Anticommuting sets for the transverse-field Ising model on a square pyramid

Each site has a spin ½ with Pauli matrices X, Y, Z, and a string is a product of these. Enclose the lowest eigenvalue E₀ of
  (a) H = −2Z₁Z₂ − Z₁Z₄ − Z₁Z₅ − Z₂Z₃ − 2Z₂Z₅ − 2Z₃Z₄ − Z₃Z₅ − 2Z₄Z₅ − 3X₁ − 4X₂ − 3X₃ − 4X₄ − X₅
  (b) H = −3Z₁Z₂ − 3Z₁Z₄ − Z₁Z₅ − 3Z₂Z₃ − Z₂Z₅ − 3Z₃Z₄ − Z₃Z₅ − Z₄Z₅ − 3X₁ − 3X₂ − 3X₃ − 3X₄ − 4X₅

Bounds are rounded outwards (lower ones down, upper ones up). Percentages come from the rounded numbers as printed.

(a) Giving each term its own lowest eigenvalue, E₀ ≥ −27. These terms anticommute:
  Z₁Z₂ with X₁, X₂
  Z₁Z₄ with X₁, X₄
  Z₁Z₅ with X₁, X₅
  Z₂Z₃ with X₂, X₃
  Z₂Z₅ with X₂, X₅
  Z₃Z₄ with X₃, X₄
  Z₃Z₅ with X₃, X₅
  Z₄Z₅ with X₄, X₅
A sum Σ aP of mutually anticommuting strings squares to Σ a², so it is at least −√(Σ a²). Splitting the terms into such groups,
  −3X₁ − 2Z₁Z₂ ≥ −√(9 + 4) = −√13
  −4X₂ − 2Z₂Z₅ ≥ −√(16 + 4) = −2√5
  −3X₃ − 2Z₃Z₄ ≥ −√(9 + 4) = −√13
  −4X₄ − 2Z₄Z₅ ≥ −√(16 + 4) = −2√5
  −X₅ − Z₁Z₅ ≥ −√(1 + 1) = −√2
  −Z₂Z₃ − Z₁Z₄ − Z₃Z₅ ≥ −3 (term by term)
and E₀ ≥ −3 − √2 − 4√5 − 2√13 ≥ −20.5696.

Putting a = ⟨P⟩ gives Σ⟨P⟩² ≤ 1 on any such set. These inequalities can be added with weights, even where the sets overlap. The weighted sets
  4 × {Z₁Z₂, X₁}
  2 × {Z₂Z₃, X₂}
  2 × {Z₁Z₄, X₄}
  4 × {Z₃Z₄, X₃}
  1 × {Z₁Z₅, X₁}
  1 × {Z₁Z₅, X₅}
  4 × {Z₂Z₅, X₂}
  1 × {Z₃Z₅, X₃}
  1 × {Z₃Z₅, X₅}
  4 × {Z₄Z₅, X₄}
add up to 4⟨Z₁Z₂⟩² + 2⟨Z₁Z₄⟩² + 2⟨Z₁Z₅⟩² + 2⟨Z₂Z₃⟩² + 4⟨Z₂Z₅⟩² + 4⟨Z₃Z₄⟩² + 2⟨Z₃Z₅⟩² + 4⟨Z₄Z₅⟩² + 5⟨X₁⟩² + 6⟨X₂⟩² + 5⟨X₃⟩² + 6⟨X₄⟩² + 2⟨X₅⟩² ≤ 24. By Cauchy–Schwarz, with each squared coupling divided by its coefficient in that sum,
  ⟨H⟩² ≤ 24·(4/4 + 1/2 + 1/2 + 1/2 + 4/4 + 4/4 + 1/2 + 4/4 + 9/5 + 16/6 + 9/5 + 16/6 + 1/2) = 1852/5,
so E₀ ≥ −19.2458.

For an upper bound, take these blocks side by side (unnormalized, with Z = 1 on ↑):
  5|↑↑⟩ + 2|↑↓⟩ + 2|↓↑⟩ + |↓↓⟩ on sites 1 and 2, with ⟨X₁⟩ = ⟨Z₁⟩ = ⟨X₂⟩ = ⟨Z₂⟩ = 12/17, ⟨Z₁Z₂⟩ = 9/17
  5|↑↑⟩ + 2|↑↓⟩ + 2|↓↑⟩ + |↓↓⟩ on sites 3 and 4, with ⟨X₃⟩ = ⟨Z₃⟩ = ⟨X₄⟩ = ⟨Z₄⟩ = 12/17, ⟨Z₃Z₄⟩ = 9/17
  7|↑⟩ + |↓⟩ on site 5, with ⟨X₅⟩ = 7/25, ⟨Z₅⟩ = 24/25
A term's mean is the product of its parts' means in the blocks. This gives ⟨H⟩ = −2·(9/17) − (12/17)·(12/17) − (12/17)·(24/25) − (12/17)·(12/17) − 2·(12/17)·(24/25) − 2·(9/17) − (12/17)·(24/25) − 2·(12/17)·(24/25) − 3·(12/17) − 4·(12/17) − 3·(12/17) − 4·(12/17) − 7/25 ≤ −17.3424.

Hence −19.2458 ≤ E₀ ≤ −17.3424, a gap of 11% of the trial energy's depth below the spectrum's mean (at 0). Numerically (uncertified) E₀ ≈ −17.7825, so the lower bound has 77% of the slack. In the numerical ground state the sets have Σ⟨P⟩² ≈ 0.84, 0.78, 0.78, 0.84, 0.95, 0.67, 0.95, 0.95, 0.67, 0.95. Equality in the bound would need, among other things, ⟨X₂⟩ ≈ 0.83, ⟨X₄⟩ ≈ 0.83 and ⟨Z₁Z₂⟩ ≈ 0.62, where that state has 0.76, 0.76 and 0.50.

(b) Term by term, E₀ ≥ −32. Grouping the terms,
  −3X₁ − 3Z₁Z₂ ≥ −√(9 + 9) = −3√2
  −3X₂ − 3Z₂Z₃ ≥ −√(9 + 9) = −3√2
  −3X₃ − 3Z₃Z₄ ≥ −√(9 + 9) = −3√2
  −3X₄ − 3Z₁Z₄ ≥ −√(9 + 9) = −3√2
  −4X₅ − Z₁Z₅ ≥ −√(16 + 1) = −√17
  −Z₂Z₅ − Z₃Z₅ − Z₄Z₅ ≥ −3 (term by term)
and E₀ ≥ −3 − 12√2 − √17 ≥ −24.0937.

The weighted sets
  3 × {Z₁Z₂, X₁}
  3 × {Z₂Z₃, X₂}
  3 × {Z₁Z₄, X₄}
  3 × {Z₃Z₄, X₃}
  1 × {Z₁Z₅, X₅}
  1 × {Z₂Z₅, X₅}
  1 × {Z₃Z₅, X₅}
  1 × {Z₄Z₅, X₅}
add up to 3⟨Z₁Z₂⟩² + 3⟨Z₁Z₄⟩² + ⟨Z₁Z₅⟩² + 3⟨Z₂Z₃⟩² + ⟨Z₂Z₅⟩² + 3⟨Z₃Z₄⟩² + ⟨Z₃Z₅⟩² + ⟨Z₄Z₅⟩² + 3⟨X₁⟩² + 3⟨X₂⟩² + 3⟨X₃⟩² + 3⟨X₄⟩² + 4⟨X₅⟩² ≤ 16. By Cauchy–Schwarz,
  ⟨H⟩² ≤ 16·(9/3 + 9/3 + 1 + 9/3 + 1 + 9/3 + 1 + 1 + 9/3 + 9/3 + 9/3 + 9/3 + 16/4) = 512,
so E₀ ≥ −16√2 ≥ −22.6275.

For an upper bound, take these blocks side by side:
  4|↑⟩ + |↓⟩ on site 1, with ⟨X₁⟩ = 8/17, ⟨Z₁⟩ = 15/17
  4|↑⟩ + |↓⟩ on site 2, with ⟨X₂⟩ = 8/17, ⟨Z₂⟩ = 15/17
  4|↑⟩ + |↓⟩ on site 3, with ⟨X₃⟩ = 8/17, ⟨Z₃⟩ = 15/17
  4|↑⟩ + |↓⟩ on site 4, with ⟨X₄⟩ = 8/17, ⟨Z₄⟩ = 15/17
  2|↑⟩ + |↓⟩ on site 5, with ⟨X₅⟩ = 4/5, ⟨Z₅⟩ = 3/5
This gives ⟨H⟩ = −3·(15/17)·(15/17) − 3·(15/17)·(15/17) − (15/17)·(3/5) − 3·(15/17)·(15/17) − (15/17)·(3/5) − 3·(15/17)·(15/17) − (15/17)·(3/5) − (15/17)·(3/5) − 3·(8/17) − 3·(8/17) − 3·(8/17) − 3·(8/17) − 4·(4/5) ≤ −20.3072.

Hence −22.6275 ≤ E₀ ≤ −20.3072, a gap of 11% of the trial energy's depth below the spectrum's mean (at 0). Numerically E₀ ≈ −20.8292, so the lower bound has 78% of the slack. In the ground state the sets have Σ⟨P⟩² ≈ 0.85, 0.85, 0.85, 0.85, 0.91, 0.91, 0.91, 0.91. Equality in the bound would need, among other things, ⟨X₁⟩ ≈ 0.71, ⟨X₂⟩ ≈ 0.71 and ⟨X₃⟩ ≈ 0.71, where that state has 0.57, 0.57 and 0.57.